Critical couplings of the well e^(−r²) − e^(−4r²), from Birman–Schwinger traces

In the continuum in three dimensions, H = −∇² − g v(r) (ħ = 1, mass ½), with v(r) = e^(−r²) − e^(−4r²). Bound states with ℓ = 0 appear at couplings g₁ < g₂ < …. Bound the first two from the sums Tₙ = Σⱼ gⱼ⁻ⁿ, then repeat for ℓ = 1 and for ℓ = 2.

Bounds are rounded outwards (lower ones down, upper ones up). Percentages come from the printed numbers.

At zero energy the radial function is f, with f″ + 2f′/r = −g v f and f(0) = 1. It decays when the Jost function D(g) = f(∞) vanishes. Expanding f = Σ(−g)ⁿfₙ gives f₀ = 1 and fₙ₊₁(r) = ∫₀^r s v(s) [1 − s/r] fₙ(s) ds, and these nested integrals were enclosed with piecewise Taylor polynomials in 0.3 s. With D = Σ(−g)ⁿdₙ:

d₁ = ∫ r v dr = 3/8 = 0.375
d₂ ≈ 0.02455796, d₃ ≈ 0.0006532084, d₄ ≈ 9.385731×10⁻⁶

Decimals are shown rounded, and later steps use unrounded values. D is the determinant Π(1 − g/gⱼ) of a positive kernel, so T₁ = d₁, T₂ = d₁T₁ − 2d₂, and so on by Newton's identities:

T₂ ≈ 0.1406250 − 0.04911592 ≈ 0.09150908
T₃ ≈ 0.03431590 − 0.009209236 + 0.001959625 ≈ 0.02706629
T₄ ≈ 0.01014986 − 0.002247276 + 0.0002449531 − 0.00003754292 ≈ 0.008109994

Positivity means Tₙ^(−1/n) < g₁ < Tₙ₋₁/Tₙ. By Bonferroni's inequalities, the first zero of D cut off at order n is a lower bound for odd n and an upper one for even n. A validated node count gives 3.332461 < g₁ < 3.332462, and brackets give each printed bound's relative error, from the middle of that interval.

n | Tₙ^(−1/n) | Tₙ₋₁/Tₙ | zero at order n
1 | 2.66 (20%) | none | 2.66 (20%)
2 | 3.305 (0.82%) | 4.10 (23%) | 3.45 (3.5%)
3 | 3.3306 (0.056%) | 3.381 (1.5%) | 3.3276 (0.15%)
4 | 3.33230 (0.0048%) | 3.3374 (0.15%) | 3.33261 (0.0045%)

Four traces also define a 2×2 Ritz problem, (T₁ − gT₂)(T₃ − gT₄) = (T₂ − gT₃)², or g² − 59.07968g + 185.8890 = 0. Its roots G₁ ≈ 3.33463 and G₂ ≈ 55.745 give g₁ ≤ 3.3347, 2.2 times closer than T₃/T₄, and g₂ ≤ 55.8. Taking G₂⁻⁴ ≈ 1.04×10⁻⁷ out of T₄ raises that trace's bound from 3.332305 to g₁ ≥ 3.332316, which removes 7.0% of its error. Taking G₁⁻² ≈ 0.089930 out of T₂ gives g₂ ≥ 25.1, which is 12% below the node count's g₂ ≈ 28.631.

For ℓ = 1, the kernel is [1 − (s/r)³]/3:
d₁ = ∫ r v dr/3 = 1/8 = 0.125
d₂ ≈ 0.005007661, d₃ ≈ 0.00009772677, d₄ ≈ 1.123689×10⁻⁶
T₂ ≈ 0.015625000 − 0.010015322 ≈ 0.005609678
T₃ ≈ 0.0007012097 − 0.0006259576 + 0.0002931803 ≈ 0.0003684324
T₄ ≈ 0.00004605405 − 0.00002809137 + 0.00001221585 − 4.494758×10⁻⁶ ≈ 0.00002568377
Then g² − 137.2105g + 1749.864 = 0, so 14.047 ≤ g₁ ≤ 14.23 and, from T₂, 38.6 ≤ g₂ ≤ 123.0.

For ℓ = 2, the kernel is [1 − (s/r)⁵]/5:
d₁ = ∫ r v dr/5 = 3/40 = 0.075
d₂ ≈ 0.002135996, d₃ ≈ 0.00003245161, d₄ ≈ 3.070028×10⁻⁷
T₂ ≈ 0.005625000 − 0.004271992 ≈ 0.001353008
T₃ ≈ 0.00010147558 − 0.00016019971 + 0.00009735483 ≈ 0.00003863070
T₄ ≈ 2.8973026×10⁻⁶ − 2.8900193×10⁻⁶ + 2.4338708×10⁻⁶ − 1.2280114×10⁻⁶ ≈ 1.213143×10⁻⁶
Then g² − 259.7474g + 7155.974 = 0, so 30.13 ≤ g₁ ≤ 31.33 and, from T₂, 54.7 ≤ g₂ ≤ 229.

In these two cases node counts give g₁ ≈ 14.072 and 30.353, and g₂ ≈ 48.892 and 74.702, so g₂/g₁ goes from 8.59 to 3.47 and 2.46. Bargmann's 1/T₁ now falls short of g₁ by 43% and 56%, and T₂^(−1/2) by 5.1% and 10%. These intervals don't order the second ℓ = 0 level and the first ℓ = 2 level, which the node count puts at g ≈ 28.631 and 30.353.